Ground-state bootstrap of a soft mode with two components

On the whole of ℝ², with ħ = 1, H = ½(p_x² + p_y²) + V and
  V = −3(x² + y²) + 0.25(x² + y²)² + x²y² + 0.5(x² + y²)³ + 0.5(x³ − 3xy²) − 0.25x².
Bound the ground energy E₀ on both sides.

Bounds, including derived ones, are rounded outwards (lower ones down, upper ones up). Widths, growth factors and percentages come from the printed numbers, and keep two significant digits.

Expanded, V = 0.5x⁶ + 1.5x⁴y² + 1.5x²y⁴ + 0.5y⁶ + 0.25x⁴ + 1.5x²y² + 0.25y⁴ + 0.5x³ − 1.5xy² − 3.25x² − 3y². The ground state is invariant under y → −y. The partial derivatives of V are
  V_x = 3x⁵ + 6x³y² + 3xy⁴ + x³ + 3xy² + 1.5x² − 1.5y² − 6.5x
  V_y = 3x⁴y + 6x²y³ + 3y⁵ + 3x²y + y³ − 3xy − 6y
Stationarity, ⟨[H, O]⟩ = 0, gives
  O = xp_x: ⟨p_x²⟩ = 3⟨x⁶⟩ + 6⟨x⁴y²⟩ + 3⟨x²y⁴⟩ + ⟨x⁴⟩ + 3⟨x²y²⟩ + 1.5⟨x³⟩ − 1.5⟨xy²⟩ − 6.5⟨x²⟩
  O = yp_y: ⟨p_y²⟩ = 3⟨x⁴y²⟩ + 6⟨x²y⁴⟩ + 3⟨y⁶⟩ + 3⟨x²y²⟩ + ⟨y⁴⟩ − 3⟨xy²⟩ − 6⟨y²⟩
  O = p_x: 3⟨x⁵⟩ + 6⟨x³y²⟩ + 3⟨xy⁴⟩ + ⟨x³⟩ + 3⟨xy²⟩ + 1.5⟨x²⟩ − 1.5⟨y²⟩ − 6.5⟨x⟩ = 0
So E₀ = ⟨ε⟩, with ε = 2x⁶ + 6x⁴y² + 6x²y⁴ + 2y⁶ + 0.75x⁴ + 4.5x²y² + 0.75y⁴ + 1.25x³ − 3.75xy² − 6.5x² − 6y².

Every state has ⟨O†O⟩ ≥ 0, and the ground state also has ⟨O†[H, O]⟩ ≥ 0, as O cannot lower its energy. For O = ∂_x + W, with a polynomial W, these are ⟨P⟩ ≥ 0 and ⟨N⟩ ≥ 0, where
  P = xV_x + W² − W_x, N = ½V_xx − 2WV_x + 0.5|∇W|², and likewise in the other variables.

From below:
  O = ∂_x + 0.1 − 0.2x + 0.3x² − 0.2y² + 0.9x³ + xy²: P₁ = 3.81x⁶ + 7.8x⁴y² + 4x²y⁴ + 0.54x⁵ + 0.24x³y² − 0.4xy⁴ + 0.73x⁴ + 2.48x²y² + 0.04y⁴ + 1.56x³ − 1.22xy² − 9.1x² − 1.04y² − 0.64x + 0.21
  O = ∂_y + 0.1y − 0.9xy + 0.8x²y + 0.8y³: P₂ = 3.64x⁴y² + 7.28x²y⁴ + 3.64y⁶ − 1.44x³y² − 1.44xy⁴ + 3.97x²y² + 1.16y⁴ − 3.18xy² − 0.8x² − 8.39y² + 0.9x − 0.1
  ε − 0.5P₁ − 0.5P₂ = 0.095x⁶ + 0.28x⁴y² + 0.36x²y⁴ + 0.18y⁶ − 0.27x⁵ + 0.6x³y² + 0.92xy⁴ + 0.385x⁴ + 1.275x²y² + 0.15y⁴ + 0.47x³ − 1.55xy² − 1.55x² − 1.285y² − 0.13x − 0.055
This equals −1.28 + Σ vᵀGv, where the positive pivots of G's Gaussian elimination show that it is a sum of squares:
  v = (xy², x³, y², x², x, 1), G = [0.397, −0.0345, 0.333, 0.371, −0.0313, −0.532; −0.0345, 0.095, −0.09, −0.135, −0.114, 0.167; 0.333, −0.09, 0.602, 0.5773, 0.008, −0.821; 0.371, −0.135, 0.5773, 0.613, 0.068, −0.855; −0.0313, −0.114, 0.008, 0.068, 0.16, −0.065; −0.532, 0.167, −0.821, −0.855, −0.065, 1.225], pivots ≈ 0.40, 0.092, 0.28, 0.013, 0.0022, 0.022
  v = (y³, x²y, xy, y), G = [0.18, −0.0185, 0.127, −0.226; −0.0185, 0.349, 0.019, −0.067; 0.127, 0.019, 0.317, −0.251; −0.226, −0.067, −0.251, 0.357], pivots ≈ 0.18, 0.35, 0.22, 0.019
Hence E₀ ≥ −1.28.

From above:
  O = ∂_x + 3.1x − 0.1y²: N₃ = 0.6x⁵y² + 1.2x³y⁴ + 0.6xy⁶ − 18.6x⁶ − 37.2x⁴y² − 18.6x²y⁴ + 0.2x³y² + 0.6xy⁴ + 1.3x⁴ − 9.3x²y² + 1.2y⁴ − 9.3x³ + 8xy² + 41.8x² + 1.52y² + 1.5x + 1.555
  O = ∂_y + 2.9y + 0.1xy: N₄ = −0.6x⁵y² − 1.2x³y⁴ − 0.6xy⁶ − 17.4x⁴y² − 34.8x²y⁴ − 17.4y⁶ − 0.6x³y² − 0.2xy⁴ + 1.5x⁴ − 7.8x²y² + 1.7y⁴ + 18.6xy² + 1.505x² + 36.305y² − 1.21x + 1.205
  −ε − 0.134N₃ − 0.134N₄ − 0.025V_x = 0.4924x⁶ + 1.3164x⁴y² + 1.1556x²y⁴ + 0.3316y⁶ − 0.075x⁵ − 0.0964x³y² − 0.1286xy⁴ − 1.1252x⁴ − 2.2086x²y² − 1.1386y⁴ − 0.0288x³ + 0.1106xy² + 0.65963x² + 0.96895y² + 0.12364x − 0.36984
This equals −0.42 + Σ vᵀGv:
  v = (xy², x³, y², x², x, 1), G = [0.2556, 0.2952, 0.0126, −0.0118, −0.36, −0.0319; 0.2952, 0.4924, 0.0328, −0.0375, −0.575, −0.0502; 0.0126, 0.0328, 0.0094, 0.00485, −0.0388, −0.014025; −0.0118, −0.0375, 0.00485, 0.0248, 0.0358, −0.0126; −0.36, −0.575, −0.0388, 0.0358, 0.68483, 0.06182; −0.0319, −0.0502, −0.014025, −0.0126, 0.06182, 0.05016], pivots ≈ 0.26, 0.15, 0.0066, 0.010, 0.0086, 0.026
  v = (y³, x²y, xy, y), G = [0.3316, 0.45, −0.0769, −0.574; 0.45, 0.726, −0.0692, −0.787; −0.0769, −0.0692, 0.0757, 0.126; −0.574, −0.787, 0.126, 0.997], pivots ≈ 0.33, 0.12, 0.047, 0.0024
Hence E₀ ≤ 0.42.

Give weight 1 to x and y and weight 3 to each momentum. Both conditions, for all O up to a total weight, and stationarity, for products of two such O, form a semidefinite program in the moments. Its least and greatest ⟨H⟩ bound E₀, and its duals are checked exactly. The width between the bounds is relative to the zero-point energy, E₀ − min V ≈ 2.95.

constraints | free moments | lower | upper | width | seconds
⟨V⟩ with position moments only | 15 | −3.5438 | none | — | 0.02
weight 3, without ⟨O†[H, O]⟩ ≥ 0 | 14 | −1.13 | none | — | 0.02
weight 3 (12 operators) | 19 | −1.13 | 0.34 | 0.50 | 0.05
weight 4 (21 operators) | 34 | −0.636 | −0.22 | 0.14 | 0.1
weight 5 (33 operators) | 52 | −0.5975 | −0.37 | 0.077 | 0.3
weight 6 (51 operators) | 70 | −0.589637 | −0.562 | 0.0094 | 1
weight 7 (75 operators) | 97 | −0.58955096 | −0.58955001 | 3.2×10⁻⁷ | 3

Trial states give E₀ ≤ −0.41 (Hartree product) and E₀ ≤ −0.58955080 (60 oscillator states a variable). The bootstrap's upper bound passes the first at weight 6.

With constraints left out at weight 7, each bound's distance from the opposite end of the best interval, [−0.58955096, −0.58955080], grows by the factor in brackets:

restriction | lower | upper
momenta appear in no product | −0.601 (×72000) | 0.14 (×7.7×10⁵)
no O above weight 3 mixes variables | −0.611 (×1.3×10⁵) | −0.15 (×4.6×10⁵)
⟨O†O⟩ only without momenta | −0.58966 (×680) | −0.5879 (×1700)
⟨O†O⟩ only to weight 6 | −0.589563 (×76) | −0.589450 (×110)
no O of weight 7 acts on x | −0.589600 (×310) | −0.571 (×20000)

The same constraints bound other means. The further columns are uncertified.

mean of | certified at weight 7 | a loose optimum at weight 3, without ⟨O†[H, O]⟩ ≥ 0 | Hartree product state
x | [−0.07413, −0.07411] | −0.089 | 0.095
x² | [0.48303, 0.48304] | 0.60 | 0.40
y² | [0.40565, 0.40566] | 0.60 | 0.38
x²y² | [0.13738, 0.13739] | 0.15 | 0.15
x⁴ | [0.51609, 0.51610] | 0.67 | 0.36
p_x² | [0.86230, 0.86232] | 1.03 | 0.83

The covariance of x² and y² is in [−0.05858, −0.05855], so they are anticorrelated. O = y + 0.18xy − 0.17x²y − 0.13y³ has zero mean, ⟨O[H, O]⟩ ≤ 0.316 and ⟨O²⟩ ≥ 0.2845, so E₁ − E₀ ≤ 1.111 (diagonalization gives 0.915). A Gaussian with variances 0.32 and 0.3, centred at (−0.01, 0), gives E₀ ≤ −0.128, above the best upper bound by 16% of the zero-point energy.